Bounds on ground-state correlations in the infinite-U Hubbard model on a branched chain with four sites per cell at n = 1/2

Spin-½ electrons move on an infinite one-dimensional lattice with sites A, B, C and D in each cell, and the operators c are projected so that no site is doubly occupied. Each cell's bonds, with the far end's cell offset in brackets, are of three types:
  α: A–C
  β: B–D
  γ: C–D, B–C(1)
Coordination numbers are 1 for A, 2 for B and D, and 3 for C.

  H = −Σ_bonds t T_ij,

with T_ij = Σ_σ (c†_iσ c_jσ + h.c.) and n_i = n_i↑ + n_i↓. Here t = 1. There are n = 1/2 electrons per site, or 2 per cell, and e is the ground-state energy per site. What can be proved about ⟨S(B0)·S(D0)⟩ and ⟨T(A0,C0)⟩, with S_i the spin at i, and about other local means, in any ground state averaged over the translations and point symmetries of H? Sites are named by position, so B1 is site B of cell 1.

Bounds and proved ranges are rounded outwards (lower ends down, upper ends up), and a tiny safety margin can shift even round values. Percentages and ratios come from the printed numbers.

Averaging also over spin rotations changes none of the means bounded here. The state's expectation values (moments) have the given density, and obey four more kinds of constraint. Minimizing and maximizing a mean over all symmetric moments that do so is a semidefinite program, whose dual certifies the range.

Positivity: ⟨O†O⟩ ≥ 0 for every O on one bond, and for all linear combinations of the following. Operators are taken from windows: those of radius 0 to 6, counted in bonds, around the site C0 hold 1, 4, 6, 8, 12, 14 and 16 sites. The largest supplies c_i. That of radius 3 supplies S_i; n_i; c†_i c_j; c_i c_j; ñ_i c_j; S_i c_j; S_i S_j; S_i c_l. Here a pair i, j is a bond; l is two bonds from i; ñ_i = n_i − 2/3. Adjoints and all spin components are included. These involve 725 moments and give e ≥ −0.6437.

Energy: a ground state lies below every trial state. Uncorrelated sites, filled at random, have energy 0. A Fermi sea with one fixed spin direction on each site (a net spin of 0.25 per site) gives e ≤ −0.6164. Matrix-product states of bond dimension 16 and 40 give e ≤ −0.6209 and −0.6211. So the moments' energy is held below −0.6211.

Stationarity: ⟨[H, O]⟩ = 0 for every number-conserving O. A search among O of low degree gave 25 independent equations with no new moments, raising the bound to −0.6430. Examples follow. We write S_ij = ½ c†_i σ c_j + h.c. (σ being the Pauli matrices).
O = Σ_σ c†_iσ c_jσ − h.c., with i = D1, j = C1, gives after merging equivalent terms
  2⟨n(B1)⟩ − 2⟨n(C1)⟩ + ⟨T(A1,D1)⟩ − ⟨T(B1,C1)⟩ + ⟨T(B0,D1)⟩ − 0.5⟨n(C1) T(A1,D1)⟩ + 2⟨S(C1)·S(A1,D1)⟩ + 0.5⟨n(D1) T(B1,C1)⟩ − 2⟨S(D1)·S(B1,C1)⟩ − 0.5⟨n(C1) T(B0,D1)⟩ + 2⟨S(C1)·S(B0,D1)⟩ = 0.
From the best trial state's unrounded means these terms are about 1.00, −1.00, 0.31, −0.22, 0.16, −0.05, −0.26, 0.02, 0.20, −0.01 and −0.15, which cancel to two decimals. Without stationarity, the moments found at the lowest and highest ⟨S(B0)·S(D0)⟩ make it 0.22 and 0.18.
O = Σ_σ c†_iσ c_jσ − h.c., with i = C0, j = A0, gives after merging equivalent terms
  −2⟨n(A0)⟩ + 2⟨n(C0)⟩ − 2⟨T(A0,D0)⟩ + ⟨n(C0) T(A0,D0)⟩ − 4⟨S(C0)·S(A0,D0)⟩ = 0.
From the best trial state's unrounded means these terms are about −1.00, 1.00, −0.62, 0.11 and 0.51, which cancel to two decimals. Without stationarity, the moments found at the lowest and highest ⟨S(B0)·S(D0)⟩ make it −0.02 and −0.05.

Stability: the state is a ground state of H − μN for some chemical potential μ, so ⟨O†[H − μN, O]⟩ ≥ 0. This is imposed for linear combinations of one-site operators from the window of radius 3. Since μ is unknown, they have to conserve N. For Hermitian O it is the sum rule ⟨[O, [H, O]]⟩ ≥ 0:
  O = n(B0) gives ⟨T(B0,D0)⟩ + ⟨T(B0,C1)⟩ ≥ 0.

The table has the proved ranges as constraints are added, and then as some are weakened again.
constraints | ⟨S(B0)·S(D0)⟩ | ⟨T(A0,C0)⟩ | seconds
single bonds and energy | −0.515 to 0.172 | −0.516 to 1.000 | <0.1
positivity and energy | −0.140 to 0.050 | 0.516 to 0.897 | 2
+ stationarity | −0.120 to 0.039 | 0.540 to 0.859 | 2
+ stability | −0.120 to 0.039 | 0.540 to 0.859 | 2
no energy ceiling | −0.498 to 0.169 | −0.001 to 1.000 | 2
no energy ceiling and no stability | −0.498 to 0.169 | −1.000 to 1.000 | 2
For ⟨S(B0)·S(D0)⟩, stationarity narrows the range by 16%. With no ceiling it is 4.2 times as wide. For ⟨T(A0,C0)⟩, stationarity narrows the range by 16%. With no ceiling it is 3.1 times as wide, and there stability cuts 50% of the range.

With all constraints, the proved ranges are these, beside uncertified values.
mean | bonds apart | proved range | best trial state | mean field
⟨n(C0)⟩ | 0 | 0.461 to 0.551 | 0.500 | 0.500
⟨n(A0)⟩ | 0 | 0.369 to 0.613 | 0.500 | 0.500
⟨n(B0)⟩ | 0 | 0.448 to 0.558 | 0.500 | 0.500
⟨T(A0,C0)⟩ | 1 | 0.540 to 0.859 | 0.774 | 0.786
⟨T(B0,D0)⟩ | 1 | 0.612 to 0.869 | 0.780 | 0.817
⟨T(C0,D0)⟩ | 1 | 0.382 to 0.623 | 0.465 | 0.431
⟨T(B0,C0)⟩ | 2 | −0.055 to 0.360 | 0.223 | 0.000
⟨S(B0)·S(D0)⟩ | 1 | −0.120 to 0.039 | −0.032 | 0.021
⟨S(C0)·S(D0)⟩ | 1 | −0.135 to 0.053 | −0.077 | 0.051
⟨S(A0)·S(C0)⟩ | 1 | −0.137 to 0.037 | −0.052 | 0.024
⟨S(B0)·S(C0)⟩ | 2 | −0.167 to 0.069 | −0.078 | 0.063
⟨n(A0) n(C0)⟩ | 1 | 0.035 to 0.224 | 0.105 | 0.095
⟨n(B0) n(D0)⟩ | 1 | 0.049 to 0.208 | 0.099 | 0.083
⟨n(C0) n(D0)⟩ | 1 | 0.138 to 0.263 | 0.200 | 0.204
⟨n(B0) n(D1)⟩ | 2 | 0.142 to 0.359 | 0.247 | 0.250
⟨n(A0) n(D0)⟩ | 2 | 0.161 to 0.316 | 0.246 | 0.250

The sign of the spin correlation is left open for ⟨S(B0)·S(D0)⟩, ⟨S(C0)·S(D0)⟩, ⟨S(A0)·S(C0)⟩ and ⟨S(B0)·S(C0)⟩. The ranges exclude none of the mean-field values. The energy itself is known to 3.5% of the 0.6211 gained over the uncorrelated sites: −0.6430 ≤ e ≤ −0.6211.